A wire network of five cells at flux 1/3 per square

· 1 1 · · ·
· 1 2 · · ·
3 3 3 3 4 5
3 3 3 · · ·
3 3 · · · ·

Equal digits mark the unit squares of one cell, and thin wires follow the cells' outlines. With f = 1/3 flux quanta per square, bound the lowest eigenvalue λ of (−i d/ds − a)², where a is the vector potential along a wire and junctions are Kirchhoff. In a superconductor, λ sets the Little–Parks shift of Tc.

Bounds are rounded outwards (lower ones down, upper ones up). Percentages come from the printed bounds.

From the picture's lower left corner, the junctions are at A(3, 4), B(1, 3), C(2, 3), D(3, 3), E(4, 3), F(5, 3), G(4, 2), H(5, 2). A ring of length P whose flux is δ from an integer costs at least (2πδ/P)². Share out each wire's kinetic energy among rings:

cells enclosed | wires | P | flux | level | share | share×level ≥
2 | AC AD CD | 4 | 1/3 | π²/36 | 1/4 | 0.0685
4 | EF EG FH GH | 4 | 1/3 | π²/36 | 1/4 | 0.0685
5 | FH FH′ | 4 | 1/3 | π²/36 | 1/4 | 0.0685
1, 2 | AB AD BC CD | 8 | 4/3 | π²/144 | 1/4 | 0.0171
2, 3 | AC AD BC BG DE EG | 16 | 10/3 | π²/576 | 1/4 | 0.0042
3, 4 | BC BG CD DE EF FH GH | 16 | 10/3 | π²/576 | 1/2 | 0.0085
1, 2, 3 | AB AD BG DE EG | 18 | 13/3 | π²/729 | 1/4 | 0.0033

No wire's shares may exceed 1 in all, and each wire collects share×level from every ring through it. The phase θ is for later.

wire | cells beside it | ℓ | θ = 2πf∫x dy | share used | cost per probability
AB | 1 | 5 | 2π/3 | 1/2 | 0.0171 + 0.0033 = 0.0204
AC | 1, 2 | 2 | −4π/3 | 1/2 | 0.0685 + 0.0042 = 0.0727
AD | 2 | 1 | −2π | 1 | 0.0685 + 0.0171 + 0.0042 + 0.0033 = 0.0931
BC | 1, 3 | 1 | 0 | 1 | 0.0171 + 0.0042 + 0.0085 = 0.0298
BG | 3 | 10 | 10π/3 | 1 | 0.0042 + 0.0085 + 0.0033 = 0.0160
CD | 2, 3 | 1 | 0 | 1 | 0.0685 + 0.0171 + 0.0085 = 0.0941
DE | 3 | 1 | 0 | 1 | 0.0042 + 0.0085 + 0.0033 = 0.0160
EF | 4 | 1 | 0 | 3/4 | 0.0685 + 0.0085 = 0.0770
EG | 3, 4 | 1 | −8π/3 | 3/4 | 0.0685 + 0.0042 + 0.0033 = 0.0760
FH | 4, 5 | 1 | −10π/3 | 1 | 0.0685 + 0.0685 + 0.0085 = 0.1455
FH′ | 5 | 3 | −4π | 1/4 | 0.0685
GH | 4 | 1 | 0 | 3/4 | 0.0685 + 0.0085 = 0.0770

The cheapest wire bounds the whole, so λ ≥ 0.0160, set by BG and DE. From above, London's trial state has constant modulus. If its phase winds (1, 0, 3, 0, 0) times around the cells, its loop currents 2πj obey Kirchhoff's equations, with lengths as resistances and winding − flux as the source:

8j₁ − 2j₂ − j₃ = 1 − 1
−2j₁ + 4j₂ − j₃ = −1/3
−j₁ − j₂ + 14j₃ − j₄ = 3 − 3
−j₃ + 4j₄ − j₅ = −1/3
−j₄ + 4j₅ = −1/3

Thus j ≈ (−0.02756, −0.10148, −0.01749, −0.11577, −0.11228), and Σj×(right side) ≈ 0.1098. Times 4π², over the total length 28, this gives λ ≤ 0.1549. The windings (1, 0, 3, 1, 0) give the next-lowest value, 0.2121.

Solving on each wire gives an exact count. The levels below k² number Σ⌊kℓ/π⌋ plus the negative pivots of the Hermitian matrix with diagonal Σ cot kℓ and off-diagonals −Σexp(iθ)/sin kℓ.

Here every kℓ is below π, so only the pivots count.

k | pivots, A to H | count
0.2309 | 6.71, 3.61, 3.55, 5.72, 9.43, 7.69, 1.41, 0.017 | 0
0.231 | 6.70, 3.60, 3.54, 5.72, 9.42, 7.68, 1.38, −0.126 | 1

The count gives 0.053314 ≤ λ ≤ 0.053361. The rings reach 30% of that upper bound, and London's exceeds it by 190%.

The three methods at this and other fields:

flux f | rings' bound, best shares | λ | London's bound | windings
1/12 | 0.0101 | 0.0247 to 0.0248 | 0.0282 | (0, 0, 1, 0, 0)
1/6 | 0.0376 | 0.0594 to 0.0595 | 0.0969 | (1, 0, 2, 0, 0)
1/4 | 0.0316 | 0.0514 to 0.0515 | 0.0986 | (1, 0, 2, 0, 0)
1/3 | 0.0164 | 0.053314 to 0.053361 | 0.155 | (1, 0, 3, 0, 0)
5/12 | 0.0211 | 0.0613 to 0.0614 | 0.252 | (1, 0, 4, 0, 1)
1/2 | 0.0447 | 0.0636 to 0.0637 | 0.254 | (2, 0, 5, 0, 1)